Borromean windows of AAABB and its parts, in Morse wells

Particles move in the three-dimensional continuum at zero total momentum, with H = Σkᵢpᵢ² + gΣxᵢⱼ v(rᵢⱼ), p = −i∇ and v(r) = exp(−2r) − exp(−r). Here k = ħ²/2m is 1/10 for A and 1 for B, and x is 0 for AA, 1 for AB and 0.91 for BB. Like particles are bosons. For AAB, ABB, AAAB, AABB and AAABB, numbered as written, bound the critical g above which H has negative spectrum. Which can be bound while none of their parts is?

Bounds are rounded outwards (lower ones down, upper ones up), which can only narrow a proved window. The table's ratios come from the printed bounds, and are also rounded outwards.

Counting nodes at zero energy shows that p² + gv first binds at g₀ ∈ [1.8283, 1.8284]. So a pair binds at g₀(kᵢ + kⱼ)/x, which is in [2.011, 2.012] for AB and [4.018, 4.019] for BB.
If the kinetic energy T is at least Σaᵢⱼpᵢⱼ², with each pᵢⱼ conjugate to rᵢⱼ, then H ≥ 0 for g ≤ g₀ min(a/x). The naive shares (kᵢ + kⱼ)/(number of bodies − 1) drop each pair's overall motion, and Hall and Post's (kᵢ + kⱼ)(mᵢ + mⱼ)/Σm do not. Better still, take a simplex with squared edges Dᵢⱼ, put (Dⱼₗ − Dᵢₗ)/2Dᵢⱼ of each spectator's pₗ into pᵢⱼ, match T whenever pᵢ = −pⱼ and the rest vanish, and tune D until a is nearly proportional to x. Shares and their equations are exact rationals, used unrounded, and decimals of a/x are rounded down. In the other direction, a trial state has negative energy above g = ⟨T⟩/⟨−Σxv⟩.

AAB. For AB, the naive a/x = 11/20 gives 1.005, and Hall and Post's 0.5761 gives 1.053. Edges D₁₂ = 10 and D₁₃ = 14 give p₁₂ = (p₁ − p₂)/2 and p₁₃ = (p₁ − p₃)/2 + (1/7)p₂. Matching needs
a₁₂ + (25/98) a₁₃ = 0.2
(1/4) a₁₂ + 1.4133 a₁₃ ≈ 1.1
so T ≈ 0.001512 p₁₂² + 0.7781 (p₁₃² + p₂₃²). Now a/x ≥ 0.7780, and nothing binds up to 1.422. A Gaussian with ⟨r²⟩ ≈ (13.9, 19.4) has ⟨T⟩ ≤ 0.1805 and ⟨Σxv⟩ ≤ −0.08533, so its energy is negative from g = 2.116.

ABB. For AB and BB, the naive a/x = (11/20, 1.098) gives 1.005, and Hall and Post's (1.008, 0.3663) gives only 0.669. Edges D₁₂ = 29 and D₂₃ = 48 give p₁₂ = (p₁ − p₂)/2 + (19/58)p₃ and p₂₃ = (p₂ − p₃)/2. Matching needs
1.0297 a₁₂ + (1/4) a₂₃ ≈ 1.1
1.3698 a₁₂ + a₂₃ ≈ 2
so T ≈ 0.8730 (p₁₂² + p₁₃²) + 0.8042 p₂₃². Now a/x ≥ (0.8730, 0.8836), and nothing binds up to 1.596. A Gaussian with ⟨r²⟩ ≈ (17.6, 28.7) has ⟨T⟩ ≤ 0.2866 and ⟨Σxv⟩ ≤ −0.1199, so its energy is negative from g = 2.391.

AAAB. For AB, the naive a/x = 11/30 gives 0.670, and Hall and Post's 0.3903 gives 0.713. Edges D₁₂ = 19 and D₁₄ = 24 give p₁₂ = (p₁ − p₂)/2 and p₁₄ = (p₁ − p₄)/2 + (5/48)(p₂ + p₃). Matching needs
(3/2) a₁₂ + 0.3134 a₁₄ ≈ 0.2
(1/2) a₁₂ + 1.7300 a₁₄ ≈ 1.1
so T ≈ 0.0005340 (p₁₂² + p₁₃² + p₂₃²) + 0.6357 (p₁₄² + p₂₄² + p₃₄²). Now a/x ≥ 0.6356, and nothing binds up to 1.162. A Gaussian with ⟨r²⟩ ≈ (15.4, 19.4) has ⟨T⟩ ≤ 0.2211 and ⟨Σxv⟩ ≤ −0.1280, so its energy is negative from g = 1.728.

AABB. For AB and BB, the naive a/x = (11/30, 0.7326) gives 0.670, and Hall and Post's (11/20, 0.1998) gives only 0.365. Edges D₁₂ = 33, D₁₃ = 58 and D₃₄ = 89 give p₁₂ = (p₁ − p₂)/2, p₁₃ = (p₁ − p₃)/2 + (25/116)p₂ + (31/116)p₄ and p₃₄ = (p₃ − p₄)/2. Matching needs
a₁₂ + 0.3237 a₁₃ ≈ 0.2
(1/4) a₁₂ + 1.5688 a₁₃ + (1/4) a₃₄ ≈ 1.1
2.3546 a₁₃ + a₃₄ ≈ 2
so T ≈ 0.002 p₁₂² + 0.6116 (p₁₃² + p₁₄² + p₂₃² + p₂₄²) + 0.5598 p₃₄². Now a/x ≥ (0.6116, 0.6151), and nothing binds up to 1.118. A Gaussian with ⟨r²⟩ ≈ (10.6, 18.5, 28.0) has ⟨T⟩ ≤ 0.3435 and ⟨Σxv⟩ ≤ −0.2059, so its energy is negative from g = 1.669.

AAABB. For AB and BB, the naive a/x = (11/40, 0.5494) gives 0.502, and Hall and Post's (0.3781, 0.1373) gives only 0.251. Edges D₁₂ = 52, D₁₄ = 82 and D₄₅ = 119 give p₁₂ = (p₁ − p₂)/2, p₁₄ = (p₁ − p₄)/2 + (15/82)(p₂ + p₃) + (37/164)p₅ and p₄₅ = (p₄ − p₅)/2. Matching needs
(3/2) a₁₂ + 0.4021 a₁₄ ≈ 0.2
(1/2) a₁₂ + 2.0117 a₁₄ + (1/4) a₄₅ ≈ 1.1
3.1591 a₁₄ + a₄₅ ≈ 2
so T ≈ 0.001902 (p₁₂² + p₁₃² + p₂₃²) + 0.4902 (p₁₄² + p₁₅² + p₂₄² + p₂₅² + p₃₄² + p₃₅²) + 0.4513 p₄₅². Now a/x ≥ (0.4902, 0.4959), and nothing binds up to 0.896. A Gaussian with ⟨r²⟩ ≈ (12.0, 18.8, 27.1) has ⟨T⟩ ≤ 0.3906 and ⟨Σxv⟩ ≤ −0.2919, so its energy is negative from g = 1.339.

Sums of correlated Gaussians (their number and time in brackets) give upper bounds. The last column is the critical g relative to the g at which one of the cluster's pairs first binds, so it is at most 1.
cluster | critical g ≥ | ≤, small basis | ≤, large basis | ratio
AAB | 1.422 | 1.690 (8, 0.2 s) | 1.687 (32, 1.7 s) | [0.706, 0.839]
ABB | 1.596 | 1.886 (8, 0.1 s) | 1.874 (32, 1.8 s) | [0.793, 0.932]
AAAB | 1.162 | 1.457 (6, 0.3 s) | 1.454 (28, 7.3 s) | [0.577, 0.724]
AABB | 1.118 | 1.408 (10, 0.7 s) | 1.405 (48, 18 s) | [0.555, 0.699]
AAABB | 0.896 | 1.169 (6, 1.3 s) | 1.164 (28, 28 s) | [0.445, 0.579]
AAB is bound with no bound part for 1.687 < g ≤ 2.011. ABB is bound with no bound part for 1.874 < g ≤ 2.011. AAAB has negative spectrum before any pair does, but AAB is only excluded up to 1.422, so which of them binds first is undecided. AABB is bound with no bound part for 1.405 < g ≤ 1.422. AAABB has negative spectrum before any pair does, but AABB is only excluded up to 1.118, so which of them binds first is undecided.